Bounds on the magnetization curve of the spin-1 Heisenberg antiferromagnet on a 1/4-depleted simple cubic lattice, J = (1, 1/4)

Spins 1 sit on an infinite simple cubic lattice with 1/4 of its sites removed. Its 3D cell has three sites (A, B, C), and B(1,0,0) is B shifted by (1,0,0) cells. Each cell's six bonds form two symmetry classes:
class 1, J₁ = 1: A–B, A–B(1,0,0), A–B(0,0,−1), A–B(1,0,−1) (making sheets)
class 2, J₂ = 1/4: A–C, A–C(0,1,0) (making chains)
H = Σ J Sᵢ·Sⱼ − h Σ Sᶻᵢ counts each bond once, with ħ = 1. Bound the ground-state energy per site e at every h ≥ 0, and the field h* at which all spins become polarized.

Decimal bounds and ranges are rounded outwards (lower ends down, upper ends up). Gaps come from the rounded bounds.

Let c₁, c₂ be the mean of ⟨S·S⟩ over each class, and m that of ⟨Sᶻ⟩, which by site letter is m = (1/3)m(A) + (1/3)m(B) + (1/3)m(C). Then e = (4/3)c₁ + (1/6)c₂ − hm. A piece with total spin T has Tᶻ ≤ T, so any rising line under its levels, plotted against T, is an operator inequality in Tᶻ. Averaged over the piece's symmetry copies, it holds for these means in any state. S₁, S₂, … are a piece's spins as listed, and a sum of spins shares its letter with its quantum number.

The bond A–B has levels −2, −1, 1 at T = 0, 1, 2, so c₁ ≥ max[−2, m(A) + m(B) − 2, 2m(A) + 2m(B) − 3].
The bond A–C likewise gives c₂ ≥ max[−2, m(A) + m(C) − 2, 2m(A) + 2m(C) − 3].
(a) On the square {A, A(1,0,0), B(1,0,0), B(1,0,−1)} (opposite corners first), K = S₁+S₂, L = S₃+S₄ and T = K+L give K·L = (1/2)T(T+1) − (1/2)L(L+1) − (1/2)K(K+1). Its lowest level for each T is −6, −5, −3, 0, 4 at T = 0, 1, 2, 3, 4, and Tᶻ averages to 2m(A) + 2m(B). So
  4c₁ ≥ max[−6, 2m(A) + 2m(B) − 6, 4m(A) + 4m(B) − 7, 6m(A) + 6m(B) − 9, 8m(A) + 8m(B) − 12].
(b) On the three-arm star {A, B, C, C(0,1,0)}, K = S₂+S₃+S₄ and T = S₁+K give S₁·K = (1/2)T(T+1) − (1/2)K(K+1) − 1. Its lowest level for each T is −2, −3, −4, −1, 3 at T = 0, 1, 2, 3, 4, and Tᶻ averages to m(A) + m(B) + 2m(C). So
  c₁ + 2c₂ ≥ max[−4, 3m(A) + 3m(B) + 6m(C) − 10, 4m(A) + 4m(B) + 8m(C) − 13].
(c) On the four-arm star {A, B, B(1,0,0), B(0,0,−1), B(1,0,−1)}, K = S₂+S₃+S₄+S₅ and T = S₁+K give S₁·K = (1/2)T(T+1) − (1/2)K(K+1) − 1. Its lowest level for each T is −2, −3, −4, −5, −1, 4 at T = 0, 1, 2, 3, 4, 5, and Tᶻ averages to m(A) + 4m(B). So
  4c₁ ≥ max[−5, 4m(A) + 16m(B) − 17, 5m(A) + 20m(B) − 21].

Minimizing e under these, with c₁ ≤ 1, c₂ ≤ 1, |m(A)| ≤ 1, |m(B)| ≤ 1 and |m(C)| ≤ 1, gives a broken line:
h | optimal c₁, c₂ | optimal m(A), m(B), m(C) | e ≥
0 to 3/2 | −5/4, −11/8 | −1/8, 5/8, 3/4 | −91/48 − (5/12)h
3/2 to 9/2 | −5/4, −5/8 | 3/16, 5/16, 1 | −85/48 − (1/2)h
9/2 to 53/8 | −3/4, −1/8 | 7/16, 9/16, 1 | −49/48 − (2/3)h
53/8 to 17/2 | 0, 1/2 | 3/4, 3/4, 1 | 1/12 − (5/6)h
above 17/2 | 1, 1 | 1, 1, 1 | 3/2 − h
As e is concave in h, and its slope is at least −1, only the corners need proof, each by a positive combination of the inequalities:
  h = 0: e = (1/12)(c₁ + 2c₂) + (5/4)c₁ ≥ −1/3 − 25/16 = −91/48
  h = 3/2: e = (1/4)(2c₁ − m(A) − m(B)) + (1/12)(c₁ + 2c₂ − 3m(A) − 3m(B) − 6m(C)) + (3/4)c₁ ≥ −3/4 − 5/6 − 15/16 = −121/48
  h = 9/2: e = (−m(C)) + (5/4)(c₁ − m(A) − m(B)) + (1/12)(c₁ + 2c₂ − 3m(A) − 3m(B) − 6m(C)) ≥ −1 − 35/16 − 5/6 = −193/48
  h = 53/8: e = (37/24)(−m(C)) + (5/8)(2c₁ − 3m(A) − 3m(B)) + (1/12)(c₁ + 2c₂ − 4m(A) − 4m(B) − 8m(C)) ≥ −37/24 − 45/16 − 13/12 = −87/16
  h = 17/2: e = (13/6)(−m(C)) + (5/4)(c₁ − 2m(A) − 2m(B)) + (1/12)(c₁ + 2c₂ − 4m(A) − 4m(B) − 8m(C)) ≥ −13/6 − 15/4 − 13/12 = −7

Trial states give upper bounds. In the cone state the spins have azimuth 0° at A, 180° at B, 180° at C in every cell, and one polar angle θ. So e ≤ −(3/2) sin²θ + (3/2) cos²θ − h cos θ, which is least at cos θ = (1/6)h, up to 1.
State 1 has A down and the rest up: c₁ = −1, c₂ = −1 and m = 1/3, so e ≤ −3/2 − (1/3)h.
State 2 has all spins up: c₁ = 1, c₂ = 1 and m = 1, so e ≤ 3/2 − h.

The pieces are added one at a time below. Gaps are relative to 1.500, the size of the trial energy at h = 0. The last column is what the inequalities allow once e is at most the trial energy, before that is rounded.
h | e ≥ from bonds | with (a) | with (b) | with (c) | e ≤ | gap | m over its saturated value
0 | −3.000 | −2.334 | −2.209 | −1.896 | −1.500 (state 1) | 26% | ≤ 0.57
2 | −3.667 | −3.000 | −2.875 | −2.771 | −2.166 (state 1) | 40% | 0.13 to 0.71
4 | −4.334 | −3.917 | −3.771 | −3.771 | −2.833 (state 1) | 63% | 0.23 to 0.93
6 | −5.500 | −5.167 | −5.021 | −5.021 | −4.500 (state 2) | 35% | 0.43 to 1.00
8 | −6.834 | −6.667 | −6.584 | −6.584 | −6.500 (state 2) | 5.6% | 0.77 to 1.00

Above h = 17/2 the lower bound equals the polarized state's energy, so h* ≤ 17/2. The cone is lower than that state up to h = 6. Small tilts εu, with u = 1, −1, 0 on A, B, C, do better. As Σ(uᵢ − uⱼ)² is 16 and 2 by class, they change a cell's energy by ε²/2 times hΣSᵢuᵢ² − ΣJSᵢSⱼ(uᵢ − uⱼ)² = 2h − 33/2, which is negative for h < 33/4. So 8.250 ≤ h* ≤ 8.500.